An electron and a repulsive charge in a hard sphere with a field gradient and an electric field

In atomic units and without spin, H = ½p² + 1/r − 10(2z² − x² − y²) + 10z in the continuum ball r < 1, with ψ = 0 at its wall. Enclose E, the lowest level with L_z = 1. Levels are counted within that sector.

Bounds are rounded outwards (lower ones and floors down, upper ones up). Gaps come from the printed numbers.

Split off U = −10(2z² − x² − y²) + 10z, which is at least −20 − 10 = −30 in the ball. The rest separates, and local energies bound its first levels:
level | orbital | at least | with U = −30
1 | 2p | 11.92 | −18.08
2 | 3d | 18.23 | −11.77
3 | 4f | 25.92 | −4.08
4 | 3p | 32.17 | 2.17
5 | 5g | 34.91 | 4.91
6 | 4d | 43.38 | 13.38
7 | 6h | 45.15 | 15.15
8 | 5f | 56.11 | 26.11

Try f = r(1 − r)Y(1, 1), where Y(ℓ, m) are normalized spherical harmonics with Condon–Shortley signs.
  (2z² − x² − y²)Y(1, 1) = r²[−(2/5)Y(1, 1) + (6√14/35)Y(3, 1)], and ⟨r²⟩ = 5/12.
  zY(1, 1) = r[(√5/5)Y(2, 1)], and ⟨r⟩ = 5/8.
With ⟨½p²⟩ = 21/2 and ⟨1/r⟩ = 7/4, E ≤ 10.5 + 1.75 + 5/3 ≤ 13.92, and the variance is 50.28. Temple's bound E ≥ ⟨H⟩ − variance/(ρ − ⟨H⟩) needs a floor ρ under level 2 but above ⟨H⟩, and −11.77 is too low.

To raise it, replace U by sU − 30(1 − s), so that every level rises with s. A floor ρ for one level then stays valid at larger s. There, each negative root of (H − ρ)v = μ(H − ρ)²v in a basis gives a floor ρ + 1/μ for one of the levels below (Lehmann). With 105 polynomials, and each s chosen beforehand from their Ritz values:
s | floor used | new floors, from level 1 | seconds, given the matrices
0.35 | 26.11 for level 8 | −7.32, −1.78, 5.66, 13.13, 14.55, 23.51, 24.71 | 0.05
0.65 | 23.51 for level 6 | 1.25, 6.83, 13.94, 22.33, 22.83 | 0.006
0.9 | 22.33 for level 4 | 7.77, 14.17, 20.83 | 0.005
1 | 20.83 for level 3 | 10.21, 17.14 | 0.004
With ρ = 17.14 as the floor for level 2, the single function f gives E ≥ 13.917 − 50.28/3.223 ≥ −2. Three orthogonal functions, each normalized, do better:
function | row of H | row of H² | coefficient
r(1 − r)Y(1, 1) | 13.92, 2.89, −2.95 | 244.0, 86.9, −120.1 | 5
r²(1 − r)Y(2, 1) | 2.89, 18.05, 3.41 | 86.9, 481.0, 134.2 | −1
r³(1 − r)Y(3, 1) | −2.95, 3.41, 26.57 | −120.1, 134.2, 1120.6 | 1
That mixture has ⟨H⟩ ≈ 327.4/27 ≈ 12.13, ⟨H²⟩ ≈ 5363.2/27 ≈ 198.6 and variance 51.5, so 1 ≤ E ≤ 13.

Lehmann's lower bound is Temple's for the best mixture. Here it and Ritz's upper bound use polynomials in r, x, y and z that vanish at the wall, and Δ ≈ 6.93 is the distance to level 2.
degree | functions | Lehmann from 17.14 | Ritz | gap/Δ | seconds, given the matrices
2 | 1 | −2 | 14 | 2.3 | 0.003
3 | 3 | 7.9 | 12.3 | 0.63 | 0.003
4 | 6 | 9.5 | 11.0 | 0.22 | 0.003
5 | 10 | 10.17 | 10.43 | 0.038 | 0.003
6 | 15 | 10.199 | 10.261 | 0.0089 | 0.003
8 | 28 | 10.2151 | 10.2184 | 4.8e-4 | 0.003
10 | 45 | 10.21718 | 10.21742 | 3.5e-5 | 0.004
12 | 66 | 10.2174020 | 10.2174041 | 3.0e-7 | 0.005
The first floor, −11.77, is below E itself.

The best function has ⟨2z² − x² − y²⟩ ≈ 0.200 (f has −0.167) and ⟨z⟩ ≈ −0.397 (f has 0), and its largest weights are 0.5565 on Y(1, 1), 0.3025 on Y(2, 1), 0.1140 on Y(3, 1), 0.0229 on Y(4, 1) and 0.0037 on Y(5, 1) (uncertified).

Scaling the applied fields:
factor | steps in s | level 2's floor before | after | lower | upper
0.1 | 1 | 15.23 | 18.10 | 12.0616 | 12.0617
0.3 | 2 | 9.23 | 17.79 | 12.1927 | 12.1928
0.7 | 4 | −2.77 | 17.28 | 11.6096 | 11.6097
1 | 4 | −11.77 | 17.14 | 10.2174 | 10.2175
1.3 | 5 | −20.77 | 17.09 | 8.0834 | 8.0835